Gap of a valence-bond solid of spins 3/2, 1 and 2

An infinite chain repeats the sites A, B, C, D, E, F, of spins 3/2, 1, 3/2, 3/2, 3/2, 2. H = Σhᵢ has P(5/2) on AB, P(5/2) on BC, P(2) + (1/2)P(3) on CD, P(3) on DE, P(5/2) + (1/2)P(7/2) on EF and P(5/2) + (1/2)P(7/2) on FA, where P(J) projects two neighbours on total spin J. Bound the bulk gap Δ.

All bounds are rounded outwards (lower ones down, upper ones up). The percentage width comes from the printed bounds, as does the percentage after “at least”, which is rounded down.

The ground state Ω has n = 1, 1, 2, 1, 2, 2 spin-½ singlets on AB, BC, CD, DE, EF, FA, which caps J at 3/2, 3/2, 1, 2, 3/2, 3/2, and is unique by the AKLT argument. With x = Sᵢ·Sᵢ₊₁:
AB, BC: J = 1/2, 3/2, 5/2 has x = −5/2, −1, 3/2, so h = (2x + 5)(x + 1)/20
CD: J = 0, 1, 2, 3 has x = −15/4, −11/4, −3/4, 9/4, so h = −(4x + 15)(4x + 11)(12x − 31)/3840
DE: J = 0, 1, 2, 3 has x = −15/4, −11/4, −3/4, 9/4, so h = (4x + 15)(4x + 11)(4x + 3)/5760
EF, FA: J = 1/2, 3/2, 5/2, 7/2 has x = −9/2, −3, −1/2, 3, so h = −(2x + 9)(x + 3)(16x − 55)/1260

Upper bounds. The single mode ΣuᵢSᵢᶻΩ is orthogonal to Ω. Sᵢᶻ raises a bond's total spin J by at most 1, so the bond costs K|uᵢ − uᵢ₊₁|², with K the product of the top J's probability, the mean squared matrix element and the first penalty. Correlations are ⟨SᵢᶻSⱼᶻ⟩ = (Sᵢ+1)(Sⱼ+1)/3 times −n/(n+2) for each bond between.
bond | J: probability | squared element | K | −n/(n+2)
AB | 1/2: 4/9, 3/2: 5/9 | 3/2 → 5/2: 3/10 | 1/6 | −1/3
BC | 1/2: 4/9, 3/2: 5/9 | 3/2 → 5/2: 3/10 | 1/6 | −1/3
CD | 0: 3/8, 1: 5/8 | 1 → 2: 2/3 | 5/12 | −1/2
DE | 0: 1/6, 1: 5/12, 2: 5/12 | 2 → 3: 7/20 | 7/48 | −1/3
EF | 1/2: 1/2, 3/2: 1/2 | 3/2 → 5/2: 7/10 | 7/20 | −1/2
FA | 1/2: 1/2, 3/2: 1/2 | 3/2 → 5/2: 7/10 | 7/20 | −1/2
For uᵢ = (−1)ⁱ a cell has energy 383/60 and squared norm 3295/129, so Δ ≤ 0.250. Multiplying uᵢ by 3, 3, 1, 3, 4, 2 on A, B, C, D, E, F changes these to 10519/240 and 463207/2580, so Δ ≤ 0.245. Optimizing a plane wave that alters Ω's matrix-product tensors on 1, 2, 3 sites (22, 81, 296 parameters, 0.2 s) gives Δ ≤ 0.243, 0.2126, 0.2100 at a phase per cell of 0. On 2 sites, waves with Sᶻ = 0, 1, 2 give 0.2126, 0.2126, 0.491.

On three sites the penalized spins of the two bonds overlap by 6j symbols. The lowest sectors of h₁ + h₂ with several states in which both bonds can be penalized:
sites | total spin | bond spins | overlaps | least nonzero level
ABC | 1 | 5/2 × 5/2 | [[1/10]] | 9/10
ABC | 2 | 5/2 × 5/2 | [[3/10]] | 7/10
ABC | 3 | 5/2 × 5/2 | [[3/5]] | 2/5
BCD | 1 | 5/2 × 2 | [[√5/10]] | 20E² − 40E + 19 = 0, E = (10 − √5)/10
BCD | 2 | 5/2 × 2,3 | [[√35/10,√2/10]] | 200E³ − 500E² + 328E − 63 = 0, E = 0.3690
BCD | 3 | 5/2 × 2,3 | [[2√5/5,√5/5]] | 10E² − 25E + 11 = 0, E = (25 − √185)/20
CDE | 3/2 | 2,3 × 3 | [[√35/20], [1/20]] | 800E³ − 2000E² + 1529E − 364 = 0, E = 0.4962
CDE | 5/2 | 2,3 × 3 | [[√10/5], [1/5]] | 50E³ − 125E² + 79E − 14 = 0, E = 0.3121
CDE | 7/2 | 2,3 × 3 | [[√3/2], [1/2]] | 8E² − 20E + 9 = 0, E = (5 − √7)/4
DEF | 2 | 3 × 5/2,7/2 | [[3√21/35,√7/35]] | 350E³ − 875E² + 645E − 147 = 0, E = 0.4866
DEF | 3 | 3 × 5/2,7/2 | [[9√7/35,√70/35]] | 350E³ − 875E² + 528E − 84 = 0, E = 0.2581
DEF | 4 | 3 × 5/2,7/2 | [[√35/7,√14/7]] | 14E² − 35E + 16 = 0, E = (35 − √329)/28
EFA | 1 | 5/2 × 5/2 | [[3/10]] | 7/10
EFA | 2 | 5/2,7/2 × 5/2,7/2 | [[47/70,4√3/35], [4√3/35,1/35]] | (350E² − 285E + 49)(350E² − 765E + 294) = 0, E = (57 − √505)/140
EFA | 3 | 5/2,7/2 × 5/2,7/2 | [[23/35,6√10/35], [6√10/35,1/7]] | (35E − 27)(35E² − 78E + 28) = 0, E = (39 − √541)/35
FAB | 3/2 | 5/2 × 5/2 | [[3/10]] | 7/10
FAB | 5/2 | 5/2,7/2 × 5/2 | [[6√14/35], [1/√35]] | 350E³ − 875E² + 551E − 98 = 0, E = 0.3181
FAB | 7/2 | 5/2,7/2 × 5/2 | [[3√105/35], [2√70/35]] | 70E² − 175E + 78 = 0, E = 0.5805
Over all sectors, listed or not, the nonzero levels are at least 2/5 on ABC; 0.3689 on BCD; 0.312 on CDE; 0.258 on DEF; 0.2466 on EFA; 0.3181 on FAB. As H² ≥ Σ(hᵢ + hᵢ₊₁)² − Σhᵢ², and h² is at most its largest weight times h, H² ≥ γH holds with γ, set by EF, equal to 0.258 + 0.2466 − 1, which is not positive.

Lower bounds. Let εₘ be the least nonzero level of m consecutive terms with open ends. Terms more than 1 apart commute, so their products are ≥ 0, and ‖h‖ ≤ 1. Squaring the block and adding its translates, as Knabe did, then gives Δ ≥ (mεₘ − 1)/(m − 1). Gosset and Mozgunov's weights j(m + 1 − j) on the terms give (28/27)(ε₆ − 3/28) at m = 6. More flexibly, a semidefinite program makes Σᵢⱼhᵢhⱼ/(m − |i − j|) − γΣhᵢ/m + Y⊗1 − 1⊗Y ≥ 0 on the block, where Y acts on the excited states of m − 1 terms, within each total spin. Over all translates Y cancels and only distant products are missing, so H² ≥ γH and Δ ≥ γ.
m | largest matrix | εₘ ≥ | its total spin and sites | Knabe | Gosset–Mozgunov | unknowns in Y | γ | seconds
2 | 4 | 0.2466 | 2, EFA | none | none | 9 | fails (≈ −0.33) | 0.05
3 | 12 | 0.2259 | 3/2, DEFA | none | none | 96 | 0.132 | 0.3
4 | 40 | 0.2206 | 5/2, DEFAB | none | 0.0245 | 1030 | 0.2031 | 1
5 | 110 | 0.2247 | 1, DEFABC | 0.0308 | 0.0895 | – | not run | 0.4
6 | 451 | 0.2226 | 2, BCDEFAB | 0.0671 | 0.119 | – | not run | 2

What mattered at m = 4. Each version of that inequality is limited by a worst block state (uncertified), whose products at distance 0, 1, … add up to about the best γ, in units of its energy. With Y = 0 it has 17, 39, 32, 12% of its energy on successive terms, whereas Y forces equal shares, on average over where the block starts.
version | % of its energy in the leading parts of h | products by distance | γ
Y = 0 | EF(5/2): 36, FA(5/2): 30, DE(3): 17, AB(5/2): 12, the rest: 5 | 0.9764, −1.0752, 0.1179, 0.0024 | 0.0215
no products beyond distance 1 | EF(5/2): 25, FA(5/2): 22, DE(3): 19, AB(5/2): 13, the rest: 21 | 0.980, −1.003 | none
full | EF(5/2): 26, FA(5/2): 23, DE(3): 18, AB(5/2): 12, the rest: 21 | 0.989, −0.893, 0.102, 0.005 | 0.2031

So 0.2031 ≤ Δ ≤ 0.2100, a width of 3.3% of the upper bound. The bound from the best explicit u above is too high by at least 16%.